The π–π dispersion coefficient between 2H-isoindole and maleic anhydride

2H-Isoindole, C₈H₇N, has the SMILES c1ccc2c[nH]cc2c1, whose order numbers its heavy atoms. It is held planar, with these (y, z) in Å and their images under y → −y: C1 (−0.72, −2.09), C3 (1.43, −0.92), C4 (0.73, 0.32), C5 (1.14, 1.65), N6 (0, 2.42). Hydrogens lie on the outer bisectors, with C–H = 1.09 Å and N–H = 1.01 Å. It is described by 10 π electrons (52 more are frozen) in 9 orbitals: π₁² π₂² π₃² π₄² π₅² of Hartree–Fock (RHF) in 6-31G, and the 4 virtual π combinations closest to the STO-3G space.

Maleic anhydride, C₄H₂O₃, is the planar ring O–C(O)–CH–CH–C(O), numbered 1 to 5 in that order, with O6 on C2 and O7 on C5. The ring atoms lie on a circle in the yz plane, with z pointing from its centre to O1 and numbers increasing from +z towards +y, and outside bonds are radial. Its bonds, and their symmetric copies, are O1–C2 = 1.38, C2–C3 = 1.49, C3–C4 = 1.35, C2–O6 = 1.19 and C–H = 1.09 Å. It is described by 8 π electrons (42 more are frozen) in 7 orbitals: π₁² π₂² π₃² π₄² of Hartree–Fock (RHF) in cc-pVDZ, and the 3 virtual π combinations closest to the STO-3G space.

Each is in the lowest totally symmetric singlet state of its Coulomb Hamiltonian, whose rounded integrals define a finite-basis problem. Let s and ω be the squared transition dipoles along an axis i and the excitation energies of 2H-isoindole, s′ and ω′ those of maleic anhydride along j, and X_ij = Σss′/(ω + ω′). Bound the dispersion energy −C₆/R⁶ in atomic units from moments of the two spectra. Bounds are rounded outwards. Widths are taken from the printed bounds; other table entries, intermediate steps and diagnostics use unrounded values.

As exceptions, the intervals for C₆, the geometric mean and Tang's rule come from other printed intervals. So does any percentage after “at least”, which is rounded down.

In each energy, 1/(ω + ω′) has derivatives of alternating sign. So Gauss's rule from k Lanczos steps (a₁ is the mean ω, b₁ its spread) bounds X from below, and Radau's, with one more line at the gap Δ, from above. The ground states and gaps come from untimed diagonalizations, and are then verified. Each row gives a spectrum's main excitation, its moments, and both rules as strengths at energies (π orbitals give no dipole along x):
spectrum | largest part | Δ | Σs | a₁ | b₁ | Radau, k = 1 | a₂ | Gauss, k = 2
2H-isoindole, z | 45% π₄ → π₆ | 0.237 | 8.984 | 0.3916 | 0.0825 | 1.992 at 0.2370, 6.991 at 0.4356 | 0.7384 | 8.548 at 0.3729, 0.436 at 0.7570
2H-isoindole, y | 37% π₅ → π₆ | 0.278 | 5.667 | 0.4268 | 0.110 | 1.998 at 0.2780, 3.670 at 0.5078 | 0.6069 | 4.631 at 0.3749, 1.036 at 0.6588
maleic anhydride, y | 50% π₄ → π₅ | 0.341 | 6.387 | 0.4336 | 0.0990 | 3.404 at 0.3410, 2.983 at 0.5393 | 0.6954 | 5.741 at 0.4004, 0.646 at 0.7286
maleic anhydride, z | 51% π₄ → π₆ | 0.378 | 1.571 | 0.5287 | 0.0802 | 0.347 at 0.3780, 1.225 at 0.5714 | 0.9308 | 1.515 at 0.5133, 0.056 at 0.9462

The gaps alone give X_zy ≤ 8.984×6.387/(0.237 + 0.341) ≈ 99.3, and the means give X_zy ≥ 8.984×6.387/(0.3916 + 0.4336) ≈ 69.5. The two-line Radau spectra give X_zy ≤ 1.992×3.404/0.5780 + 1.992×2.983/0.7763 + 6.991×3.404/0.7766 + 6.991×2.983/0.9749 ≈ 71.5, and the Gauss ones X_zy ≥ 8.548×5.741/0.7733 + 8.548×0.646/1.1015 + 0.436×5.741/1.1574 + 0.436×0.646/1.4856 ≈ 70.8. Averaged over orientations, C₆ = ⅔(X_zy + X_zz + X_yy + X_yz).
k | Lanczos ms | X_zy | X_zz | X_yy | X_yz | C₆ | width/middle
1 | 15 | [69.5, 71.5] | [15.33, 15.63] | [42.0, 43.5] | [9.32, 9.54] | [90.7, 93.5] | 3.0%
2 | 29 | [70.81, 70.93] | [15.512, 15.527] | [43.10, 43.21] | [9.473, 9.488] | [92.59, 92.77] | 0.19%
3 | 43 | [70.8850, 70.8935] | [15.5209, 15.5221] | [43.1812, 43.1888] | [9.48413, 9.48512] | [92.714, 92.727] | 0.014%

From k = 2, taking only 2H-isoindole to k = 3 closes 49% of the unrounded width, and taking only maleic anhydride there closes 43%.

At a fixed orientation, the pair of axes along the separation (listed first) counts four times and each transverse pair once. For example:
axes of 2H-isoindole | parallel axes of maleic anhydride | C₆ | k = 3
x, y, z | x, y, z | X_yy + X_zz | [58.7021, 58.7109]
x, y, z | x, z, y | X_yz + X_zy | [80.3691, 80.3787]
x, y, z | z, x, y | X_zy | [70.8850, 70.8935]
x, y, z | y, x, z | X_zz | [15.5209, 15.5221]
z, x, y | x, y, z | X_yz | [9.48413, 9.48512]
z, x, y | x, z, y | X_yy | [43.1812, 43.1888]
z, x, y | z, x, y | X_yy + 4X_zz | [105.264, 105.278]

With up to 14 steps, the like pairs' coefficients are C in [180.73, 180.74] (2H-isoindole) and C′ in [47.713, 47.714] (maleic anhydride). Their geometric mean, [92.861, 92.865], is an upper bound by Cauchy–Schwarz, and is at least 0.14% too high. With the mean polarizabilities α in [25.139, 25.140] and α′ in [12.203, 12.204], Tang's rule 2CC′/(Cα′/α + C′α/α′) gives [92.710, 92.716], which overlaps the enclosure.